Where are the electrons of Bk²⁴⁺?

The berkelium ion Bk²⁴⁺ has 73 electrons and a fixed nucleus, with H = Σᵢ(−½∇ᵢ² − 97/rᵢ) + W (continuum, nonrelativistic, atomic units), where W sums 1/rᵢⱼ over 2628 pairs. Let n count the electrons within R of the nucleus. Bound ⟨n⟩ in an exact ground state, of energy E, for R = 0.021, 0.07, 0.18, 0.51 and 1 bohr.

Bounds are rounded outwards (lower ones down, upper ones up). The gap and percentages come from the printed numbers.

The Hartree–Fock determinant [Xe] 4f¹⁴ 5d⁵ ⁶S gives E ≤ −28888. So for any number t, a lower bound L on H + tn gives, in the ground state, t⟨n⟩ ≥ L − E ≥ L + 28888. Smearing the 73 electrons to Gaussians of width s lowers their repulsion, and their difference from a screening charge (charges q shaped like exp(−r²/a²)) has a positive Coulomb energy. Dropping that square gives Onsager's inequality W ≥ Σᵢu(rᵢ) − D, with u(r) = maxₛ[Σq erf(r/√(a² + s²))/r − 1/(√(2π)s)] and D = ΣΣqq′/√(π(a² + a′²)). That leaves independent electrons, whose lowest levels we add up. At t = 0, (q, a) = (3.3, 0.02), (13.1, 0.072), (31.6, 0.21), (24.7, 0.49) gives D ≤ 9453.27 (the unrounded sum of self-energies near 217, 951, 1897, 497 and cross terms near 653, 558, 188, 2104, 737, 1652). At a few radii, with one term for each Gaussian and the smeared electron's self-energy last, adding the terms as rounded:

r | best s | u(r) | screened charge 97 − ru
0.01 | 0.011 | 153 + 202 + 169 + 57 − 36 = 545 | 91.6
0.03 | 0.016 | 99 + 190 + 168 + 57 − 25 = 489 | 82.3
0.1 | 0.035 | 33.0 + 120.9 + 155.9 + 56.0 − 11.4 = 354.4 | 61.6
0.3 | 0.083 | 11.0 + 43.7 + 99.0 + 50.0 − 4.8 = 198.9 | 37.3
1 | 0.35 | 3.30 + 13.10 + 31.58 + 24.23 − 1.14 = 71.07 | 25.9

Lower bounds on the filled levels of −½∇² − 97/r + u are 1s² −4175.25, 2s² −756.90, 2p⁶ −736.34, 3s² −213.22, 3p⁶ −202.63, 3d¹⁰ −182.37, 4s² −72.63, 4p⁶ −67.54, 4d¹⁰ −57.88, 4f¹⁴ −44.41, 5s² −31.81, 5p⁶ −29.59, 5d⁵ −25.53, so E ≥ −19868.11 − 9453.27 ≥ −29322. That gap, 434 or 1.5% of the upper bound's size, gets divided by t, so t can't be small, while a large t distorts the atom.

The term tn is a barrier of radius R for t > 0, which bounds the count from below, and a well for t < 0, which bounds it from above. The screening is refitted each time. The table has the best t tried from a round series, and, if that gives information, a smaller and a larger one.

R | t | L | count
0.021 | 1000 | −27370 | ≥ 1.5
0.021 | 2000 | −25629 | ≥ 1.6
0.021 | 5000 | −22010 | ≥ 1.3
0.021 | −700 | −30824 | ≤ 2.8
0.021 | −1500 | −32700 | ≤ 2.6
0.021 | −3000 | −36828 | ≤ 2.7
0.07 | 200 | −27400 | ≥ 7.4
0.07 | 500 | −24895 | ≥ 7.9
0.07 | 1000 | −22024 | ≥ 6.8
0.07 | −150 | −30901 | ≤ 13.5
0.07 | −300 | −32617 | ≤ 12.5
0.07 | −700 | −37988 | ≤ 13.0
0.18 | 70 | −27443 | ≥ 20.6
0.18 | 150 | −25518 | ≥ 22.4
0.18 | 300 | −22862 | ≥ 20.0
0.18 | −70 | −31395 | ≤ 35.9
0.18 | −150 | −34083 | ≤ 34.7
0.18 | −300 | −40024 | ≤ 37.2
0.51 | 20 | −28140 | ≥ 37.4
0.51 | 50 | −26548 | ≥ 46.8
0.51 | 100 | −24561 | ≥ 43.2
0.51 | −50 | −32507 | ≤ 72.4
0.51 | −100 | −36011 | ≤ 71.3
0.51 | −200 | −43234 | ≤ 71.8
1 | 20 | −27932 | ≥ 47.8
1 | 50 | −26125 | ≥ 55.2
1 | 100 | −23778 | ≥ 51.1
1 | −700 | −80399 | ≤ 73.6 (no information)

For the barrier of height 150 and radius 0.18, (q, a) = (2.8, 0.019), (9.6, 0.062), (33, 0.23), (27.4, 0.53) gives D ≤ 8117.21 and, per electron, the lower bounds 1s² −4080.39, 2s² −652.38, 2p⁶ −633.89, 3s² −159.08, 3p⁶ −142.50, 3d¹⁰ −108.08, 4s² −62.05, 4p⁶ −56.51, 4d¹⁰ −46.51, 4f¹⁴ −44.03, 5s² −28.93, 5p⁶ −26.72, 5d⁵ −22.97, so H + tn ≥ −17400.55 − 8117.21 ≥ −25518. Hence ⟨n⟩ ≥ (−25518 + 28888)/150 ≥ 22.4. Keeping the screening of t = 0 would give only 21.3.

For the well of depth 150 and radius 0.18, (q, a) = (2.6, 0.018), (8.8, 0.058), (37.1, 0.15), (24.1, 0.45) gives D ≤ 11105.74 and, per electron, the lower bounds 1s² −4272.49, 2s² −858.72, 2p⁶ −836.80, 3s² −293.26, 3p⁶ −288.43, 3d¹⁰ −278.34, 4s² −76.13, 4f¹⁴ −72.59, 4p⁶ −70.56, 4d¹⁰ −61.72, 5s² −32.74, 5p⁶ −30.51, 5d⁵ −27.10, so H + tn ≥ −22976.84 − 11105.74 ≥ −34083. Hence ⟨n⟩ ≤ (−34083 + 28888)/(−150) ≤ 34.7. Keeping the screening of t = 0 would give only 35.9.

Taking the best rows, and that the count lies between 0 and 73:

R | subshells with ⟨r⟩ < R | determinant's count | certified count | enclosed charge 97 − ⟨n⟩
0.021 | 1s | 2.0 | 1.6 to 2.6 | 94.4 to 95.4
0.07 | 1s 2s 2p | 10.0 | 7.9 to 12.5 | 84.5 to 89.1
0.18 | 1s 2s 2p 3s 3p 3d | 27.7 | 22.4 to 34.7 | 62.3 to 74.6
0.51 | 1s 2s 2p 3s 3p 3d 4s 4p 4d 4f | 59.9 | 46.8 to 71.3 | 25.7 to 50.2
1 | 1s 2s 2p 3s 3p 3d 4s 4p 4d 4f 5s 5p 5d | 72.0 | 55.2 to 73.0 | 24.0 to 41.8

The intervals span 50%, 46%, 44%, 41% and 25% of the determinant's counts. On average at most 17.8 electrons lie beyond 1 bohr.